A two-electron InSb quantum dot in a magnetic field

Two electrons move in a continuous plane with ħω₀ = 0.5 meV of parabolic confinement and a perpendicular field of 0.05 T. InSb is modelled by one band with m* = 0.014, dielectric constant 16.8 and |g*| = 51, taking 1 hartree = 27211.4 meV and μ_B = 0.057884 meV/T as exact. Is the ground state a singlet or a triplet?

Bounds on ε, on energies and on the fields at which levels change order are rounded outwards (lower ones down, upper ones up). Percentages come from the printed bounds.

In meV, ½ħω_c = 0.057884 × 0.05/0.014 = 0.206729, ħω = √(0.5² + 0.206729²) = 0.541052, and the effective hartree is 27211.4 × 0.014/16.8² = 1.34977. So the relative motion is p² + r²/4 + λ/r with λ = √(1.34977/0.541052) = 1.57947. If λ/r raises its lowest level of angular momentum m by ε, the energy is 0.541052(2 + m + ε) − 0.206729m, less 51 × 0.057884 × 0.05 = 0.14760 for the triplets of odd m. Only m ≥ 0 can win.

In the free state, Bazley gives ε ≥ min(λ/⟨r⟩, 2), and first order ε ≤ λ⟨r⟩/(2m + 1). The tangent 1/r ≥ 3/2a − r²/2a³ leaves an oscillator.
m | ⟨r⟩ | Bazley | a | tangent | first order
0 | √(π/2) | 1.260 | 1.8 | 1.3162 + 1(√0.4583 − 1), so 0.993 | 1.980
1 | (3/2)√(π/2) | 0.840 | 2.2 | 1.0769 + 2(√0.7033 − 1), so 0.754 | 0.990
2 | (15/8)√(π/2) | 0.672 | 2.6 | 0.9112 + 3(√0.8203 − 1), so 0.628 | 0.743

Now let f be that state times n powers of r. Rayleigh–Ritz gives upper bounds, and the inner projection λ/r ≥ λ|g⟩⟨g|r|g⟩⁻¹⟨g|, on the functions g = (free Hamiltonian − energy)f, gives lower ones.
m | at λ = 0 | simple bounds | n = 8
0 | 1.082 | [1.763, 2.154] | [1.86003, 1.86004]
1 | 1.269 | [1.723, 1.805] | [1.76546, 1.76547]
2 | 1.751 | [2.114, 2.153] | [2.13828, 2.13829]
The tangent at a = 2.9 puts m = 3 above 2.234 even with the Zeeman term, and rises by about 0.30 for each further m. So the ground state is the m = 1 triplet, with the m = 0 singlet 0.09456 to 0.09458 meV higher. Of the listed m, the simple bounds would leave m = 0 and 1 open.

The first five m have these energies at other fields, where a higher m may lie lower.
B (T) | ħω | λ | m = 0 | m = 1 | m = 2 | m = 3 | m = 4
0 | √(0.25 + 0²) = 0.5000 | 1.643 | [1.741, 1.742] | [1.976, 1.977] | [2.372, 2.373] | [2.814, 2.815] | [3.277, 3.278]
0.0125 | √(0.25 + 0.05168²) = 0.5027 | 1.639 | [1.748, 1.749] | [1.896, 1.897] | [2.280, 2.281] | [2.636, 2.637] | [3.087, 3.088]
0.025 | √(0.25 + 0.1034²) = 0.5106 | 1.626 | [1.771, 1.772] | [1.836, 1.837] | [2.211, 2.212] | [2.486, 2.487] | [2.930, 2.931]
0.075 | √(0.25 + 0.3101²) = 0.5884 | 1.515 | [1.995, 1.996] | [1.752, 1.753] | [2.137, 2.138] | [2.131, 2.132] | [2.590, 2.591]
0.1 | √(0.25 + 0.4135²) = 0.6488 | 1.442 | [2.167, 2.168] | [1.784, 1.785] | [2.193, 2.194] | [2.067, 2.068] | [2.555, 2.556]
0.15 | √(0.25 + 0.6202²) = 0.7966 | 1.302 | [2.578, 2.579] | [1.936, 1.937] | [2.419, 2.420] | [2.078, 2.079] | [2.650, 2.651]

These selected pairs of levels provably change order:
m | n | between (T) | width/upper end | time
0 and 1 | 2 | 0.03453 and 0.03548 | 2.7% | 0.21 s
0 and 1 | 3 | 0.03489 and 0.03491 | 0.057% | 0.20 s
1 and 3 | 8 | 0.22786 and 0.22787 | 0.0044% | 0.23 s